Ising model on the checkerboard lattice: how to share the energy among clusters

The infinite checkerboard lattice consists of the integer points (x, y) with x + y odd, with metric R² = x² + y². Only symmetries that also keep the grid of points with x and y both even count. Each site has a spin σ = ±1, and H = Σ J σᵢσⱼ − Σ h σᵢ, counting each pair once, with couplings labelled by symmetry class.

class | R² | example | pairs per site
1 | 2 | (1,0) to (0,1) | 2
2 | 4 | (−1,0) to (1,0) | 1
2′ | 4 | (0,1) to (2,1) | 1
3 | 8 | (−1,0) to (1,2) | 2

Bound the ground-state energy per site, E₀, for (J₁, J₂, J₂′, J₃, h) = (6, 5, 3, 4, 13), (8, 5, 4, 5, 20) and (10, 11, 9, 7, 45).

With spatial averages M = ⟨σ⟩ and C = ⟨σᵢσⱼ⟩, the energy per site is E = 2J₁C₁ + J₂C₂ + J₂′C₂′ + 2J₃C₃ − hM. If a cluster's energy ε averages to E over its symmetry images, then E₀ ≥ min ε. Equal shares divide each coefficient by the number of such terms in the cluster. Optimized shares, from a linear program, move weight between terms that are congruent under the lattice's symmetries. Consistent marginals also allow differences of congruent products that are not in H, which average to zero too. Every bound is checked exactly on all states. The clusters need not be nested, and a site's letter also stands for its value.

sites | cluster | terms in M, C₁, C₂, C₂′, C₃ | states up to symmetry
5 | a (0,−1), b (2,−1), c (1,0), d (0,1), e (2,1) | 5, 4, 2, 2, 2 | 14
8 | a (−1,−2), b (−2,−1), c (0,−1), d (−1,0), e (1,0), f (0,1), g (2,1), k (1,2) | 8, 10, 2, 4, 4 | 76
9 | a (1,−2), b (0,−1), c (2,−1), d (−1,0), e (1,0), f (3,0), g (0,1), k (2,1), l (1,2) | 9, 12, 4, 4, 6 | 168
12 | a (0,−1), b (2,−1), c (−1,0), d (1,0), e (3,0), f (0,1), g (2,1), k (−1,2), l (1,2), m (3,2), o (0,3), p (2,3) | 12, 16, 8, 6, 8 | 570

The 5-site cluster can be checked by hand. The table below lists its states up to symmetry, with their sums of the terms in M, C₁, C₂, C₂′, C₃, and their energies.
For (6, 5, 3, 4, 13), equal shares for (M, C₁, C₂, C₂′, C₃) are (−13/5, 3, 5/2, 3/2, 4), which gives ε₁ ≥ −63/5. Adding −(2/5)(a + b + d + e) + (8/5)c, which averages to 0, gives ε₁′ ≥ −11.
For (8, 5, 4, 5, 20), equal shares are (−4, 4, 5/2, 2, 5), which gives ε₂ ≥ −15. Adding −(3/10)(a + b + d + e) + (6/5)c, which averages to 0, gives ε₂′ ≥ −69/5.
For (10, 11, 9, 7, 45), equal shares are (−9, 5, 11/2, 9/2, 7), which gives ε₃ ≥ −25. Adding −(3/5)(a + b + d + e) + (12/5)c, which averages to 0, gives ε₃′ ≥ −113/5.

abcde | sums of its terms | 10ε₁ | ε₁′ | 2ε₂ | 5ε₂′ | 2ε₃ | 5ε₃′
+++++ | 5, 4, 2, 2, 2 | 150 | 15 | 30 | 75 | 18 | 45
++++− | 3, 2, 0, 0, 0 | −18 | −1 | −8 | −17 | −34 | −79
+++−− | 1, 0, −2, 2, −2 | −126 | −11 | −30 | −69 | −50 | −113
++−++ | 3, −4, 2, 2, 2 | −38 | −7 | −18 | −57 | −26 | −89
++−+− | 1, −2, 0, 0, 0 | −86 | −11 | −24 | −69 | −38 | −113
++−−− | −1, 0, −2, 2, −2 | −74 | −9 | −14 | −41 | −14 | −47
+−++− | 1, 0, 2, −2, −2 | −86 | −7 | −26 | −59 | −42 | −93
+−+−+ | 1, 0, −2, −2, 2 | −26 | −1 | −6 | −9 | −30 | −63
+−+−− | −1, −2, 0, 0, 0 | −34 | −1 | −8 | −11 | −2 | 13
+−−+− | −1, 0, 2, −2, −2 | −34 | −5 | −10 | −31 | −6 | −27
+−−−+ | −1, 0, −2, −2, 2 | 26 | 1 | 10 | 19 | 6 | 3
+−−−− | −3, 2, 0, 0, 0 | 138 | 13 | 40 | 97 | 74 | 179
−−+−− | −3, −4, 2, 2, 2 | 118 | 15 | 30 | 87 | 82 | 229
−−−−− | −5, 4, 2, 2, 2 | 410 | 41 | 110 | 275 | 198 | 495

For (6, 5, 3, 4, 13), take σ = −1 only at (1,0), (0,1), (2,1), (1,2), with periods (4,0), (0,4) (8-site 2×2 cell). Its moments (M, C₁, C₂, C₂′, C₃) are (0, 0, −1, 1, −1), so E₀ ≤ −10. The table gives a lowest state of each cluster under equal shares, and its lower bounds. Gaps, in brackets, are relative to the ordering energy (a uniformly random configuration’s energy minus this one’s), 10. An entry “same” repeats the bound to its left.

sites | lowest state | equal | optimized | marginals
5 | +++−− | −63/5 (26%) | −11 (10%) | same
8 | +−−+−++− | −86/5 (72%) | −11 (10%) | −73/7 (4.3%)
9 | +−−+−+++− | −209/18 (16%) | −10 | same
12 | +++−+−−+−+++ | −43/3 (43%) | −10 | same

So E₀ = −10. On 5 sites equal shares pick +++−−, which, averaged over the cluster's symmetries, gives ⟨c⟩ = 1 but ⟨a⟩ = 0, although these are congruent. On 8 sites optimized shares still allow ++++−−++ (2/7), +−++−+−− (2/7), +−+−−+−+ (1/7) and +−−+−++− (2/7), which give ⟨acd⟩ = 3/7 but ⟨abc⟩ = −1/7.

For (8, 5, 4, 5, 20), take σ = −1 only at (0,−3), (1,−2), (1,0), (0,1), (2,1), (1,4), (3,4), (0,7), with periods (4,0), (2,10) (20-site cell). Its moments are (1/5, −1/5, −1/5, 2/5, −3/5), so E₀ ≤ −63/5. Gaps, in brackets, are relative to the ordering energy, 63/5.

sites | lowest state | equal | optimized | marginals
5 | +++−− | −15 (19%) | −69/5 (9.5%) | same
8 | +−−+−++− | −103/5 (63%) | −97/7 (10%) | −95/7 (7.7%)
9 | +−−+−+++− | −125/9 (10%) | −391/31 (0.10%) | −63/5
12 | +++−+−−+−+++ | −53/3 (40%) | −13 (3.2%) | −63/5

So E₀ = −63/5.

For (10, 11, 9, 7, 45), take σ = −1 only where 2x − y ≡ 0, 1, 5, 8, 10, 13, 17, 18 mod 22 (22-site cell). Its moments are (3/11, −1/11, −3/11, 1/11, −3/11), so E₀ ≤ −221/11. Gaps, in brackets, are relative to the ordering energy, 221/11.

sites | lowest state | equal | optimized | marginals
5 | +++−− | −25 (24%) | −113/5 (12%) | same
8 | ++++−−++ | −59/2 (47%) | −217/9 (20%) | same
9 | ++−+−+++− | −143/6 (19%) | −85/4 (5.8%) | −181/9 (0.10%)
12 | +++−+−−+−+++ | −31 (54%) | −21 (4.5%) | −181/9 (0.10%)

So −181/9 ≤ E₀ ≤ −221/11.

The linear programs for the two largest clusters took 0.08 s on 9 sites and 0.2 s on 12 sites.